A particle in a polyiamond of 38 triangles

·· ·· ·· ·· ·· ▲A ·· ·· ·· ··
·· ·· ·· ▼B ▲C ▼D ▲E ·· ·· ··
·· ▲F ▼G ▲H ▼I ▲J ▼K ▲L ·· ··
▲M ▼N ▲O ▼P ▲Q ▼R ▲S ▼T ▲U ··
▼V ▲W ▼X ▲Y ▼Z ▲a ▼b ▲c ▼d ▲e
▲f ▼g ▲h ▼i ·· ▼j ▲k ▼l ·· ··

These equilateral triangles of side 1 are joined along their common edges. Bound the lowest eigenvalue λ₁ of the continuum −∇² with hard walls. How much must be known about the higher levels?

Bounds are rounded outwards (lower ones down, upper ones up), and the tabulated levels μ are rounded down and Ritz values up. Gaps come from the printed bounds.

The area is 19√3/2, so Faber–Krahn gives λ₁ ≥ 1.104. Along the three lattice directions, chord lengths ℓ are at most (5, 5, 5) in R; (6, 5, 4) in I and P; (5, 5, 4) in J, K, Q and Z. Each chord costs at least π²/ℓ², |∇ψ|² is 2/3 of the three squared derivatives' sum, and no triangle, listed or not, has a smaller Σ1/ℓ² than the first, so λ₁ ≥ (2π²/3)(1/25 + 1/25 + 1/25) ≥ 0.7895.

Crouzeix–Raviart functions are linear on each triangle and match only at edge midpoints. Their lowest level μ obeys μu = 16u − 4s, where s sums u over the other edges of an edge's two triangles. By Collatz–Wielandt, the largest s/u for any positive u on the 47 inner edges bounds μ from below:

edge | u | s | s/u ≤
AD | 14 | 30 + 21 = 51 | 3.643
BC | 22 | 30 + 51 = 81 | 3.682
CD | 30 | 14 + 22 + 51 + 21 = 108 | 3.600
CI | 51 | 22 + 30 + 65 + 70 = 187 | 3.667
DE | 21 | 14 + 30 + 31 = 75 | 3.572
EK | 31 | 21 + 59 + 34 = 114 | 3.678
FG | 20 | 27 + 44 = 71 | 3.550
FN | 27 | 20 + 26 + 53 = 99 | 3.667
GH | 44 | 20 + 65 + 75 = 160 | 3.637
HI | 65 | 51 + 44 + 75 + 70 = 240 | 3.693
HP | 75 | 44 + 65 + 77 + 91 = 277 | 3.694
IJ | 70 | 51 + 65 + 59 + 83 = 258 | 3.686
JK | 59 | 31 + 70 + 83 + 34 = 218 | 3.695
JR | 83 | 70 + 59 + 94 + 83 = 306 | 3.687
KL | 34 | 31 + 59 + 34 = 124 | 3.648
LT | 34 | 34 + 59 + 31 = 124 | 3.648
MN | 26 | 27 + 14 + 53 = 94 | 3.616
MV | 14 | 26 + 25 = 51 | 3.643
NO | 53 | 27 + 26 + 77 + 65 = 195 | 3.680
OP | 77 | 75 + 53 + 65 + 91 = 284 | 3.689
OX | 65 | 53 + 77 + 49 + 61 = 240 | 3.693
PQ | 91 | 75 + 77 + 94 + 89 = 335 | 3.682
QR | 94 | 83 + 91 + 89 + 83 = 346 | 3.681
QZ | 89 | 91 + 94 + 71 + 72 = 328 | 3.686
RS | 83 | 83 + 94 + 59 + 70 = 306 | 3.687
ST | 59 | 34 + 83 + 70 + 31 = 218 | 3.695
Sb | 70 | 83 + 59 + 64 + 52 = 258 | 3.686
TU | 31 | 34 + 59 + 21 = 114 | 3.678
Ud | 21 | 31 + 31 + 15 = 77 | 3.667
VW | 25 | 14 + 49 + 28 = 91 | 3.640
WX | 49 | 65 + 25 + 28 + 61 = 179 | 3.654
Wg | 28 | 25 + 49 + 12 + 15 = 101 | 3.608
XY | 61 | 65 + 49 + 71 + 40 = 225 | 3.689
YZ | 71 | 89 + 61 + 40 + 72 = 262 | 3.691
Yi | 40 | 61 + 71 + 15 = 147 | 3.675
Za | 72 | 89 + 71 + 64 + 41 = 265 | 3.681
ab | 64 | 70 + 72 + 41 + 52 = 235 | 3.672
aj | 41 | 72 + 64 + 15 = 151 | 3.683
bc | 52 | 70 + 64 + 31 + 26 = 191 | 3.674
cd | 31 | 21 + 52 + 26 + 15 = 114 | 3.678
cl | 26 | 52 + 31 + 12 = 95 | 3.654
de | 15 | 21 + 31 = 52 | 3.467
fg | 12 | 28 + 15 = 43 | 3.584
gh | 15 | 28 + 12 + 15 = 55 | 3.667
hi | 15 | 40 + 15 = 55 | 3.667
jk | 15 | 41 + 12 = 53 | 3.534
kl | 12 | 26 + 15 = 41 | 3.417

So μ ≥ 16 − 4×218/59 = 72/59, from JK and ST. Liu's bound 1/λ₁ ≤ 1/μ + (0.1893h)² allows for what such functions miss on triangles of side h. With h = 1 it gives λ₁ ≥ 1.169. From above, take a continuous piecewise linear ψ with these values on the lattice with h = 1/2, where dots lie on the wall:

                         ·
                       ·   ·
             ·   ·   ·   1   ·
               ·   2   4   4   ·
         ·   ·   ·   7   8   6   ·
       ·   4   8  11  13  12   7   ·
     ·   6  11  15  17  17  13   7   ·
   ·   5  11  15  18  19  17  12   6   ·
 ·   3   8  13  16  17  17  14  10   4   ·
   ·   5   9  11  11  12  12  10   6   2   ·
     ·   5   7   6   ·   6   7   5   ·   ·   ·
   ·   1   3   3   ·   ·   3   3   ·
 ·   ·   ·   ·   ·       ·   ·   ·

With Σψ² = 5873 and Σψψ′ = 15956 over neighbouring pairs, λ₁ ≤ 32(17619 − 15956)/(17619 + 15956) ≤ 1.585. On finer meshes, the same two methods give:

h | edges | μ | lower | upper | gap/upper | time
1/2 | 208 | 1.3905 | 1.373 | 1.574 | 13% | 10 ms
1/4 | 872 | 1.435 | 1.430 | 1.506 | 5.0% | 20 ms
1/8 | 3568 | 1.4538 | 1.452 | 1.482 | 2.0% | 50 ms
1/16 | 14432 | 1.4615 | 1.461 | 1.474 | 0.88% | 0.6 s (also bounding λ₂ to λ₅)

The finest mesh also proves λ₂ ≥ ρ = 2.92. For a normalized trial state u of energy Λ < ρ and a field σ with div σ = −Λu, let η² = ∫|σ − ∇u|². Lehmann–Goerisch gives 1/λ₁ ≤ 1/Λ + ρη²/(Λ²(ρ − Λ)).

degree | triangles | η² | lower | upper Λ | gap/upper | time
2 | 152 | 0.0223 | 1.438 | 1.4828 | 3.0% | 20 ms
4 | 152 | 0.0058 | 1.459 | 1.471 | 0.82% | 30 ms
2 | 260, graded | 0.0029 | 1.4638 | 1.4697 | 0.40% | 20 ms
4 | 368, graded | 2.7×10⁻⁵ | 1.467103 | 1.467158 | 0.0037% | 60 ms

Keep degree 4 without grading, whose lowest Ritz values are 1.4708, 2.929, 3.740 and 5.465. With n states, ρ must bound level n + 1 and exceed the n-th of these.

n | source of ρ | ρ | λ₁ ≥ | gap/1.4708
1 | two equal discs (Krahn–Szegő) | 2.20 | 1.453 | 1.2%
1 | h = 1/2 | 2.79 | 1.458 | 0.87%
1 | h = 1/4 | 2.88 | 1.458 | 0.87%
1 | h = 1/16 | 2.92 | 1.459 | 0.80%
2 | h = 1/16 | 3.71 | 1.4611 | 0.66%
4 | h = 1/16 | 5.94 | 1.4630 | 0.53%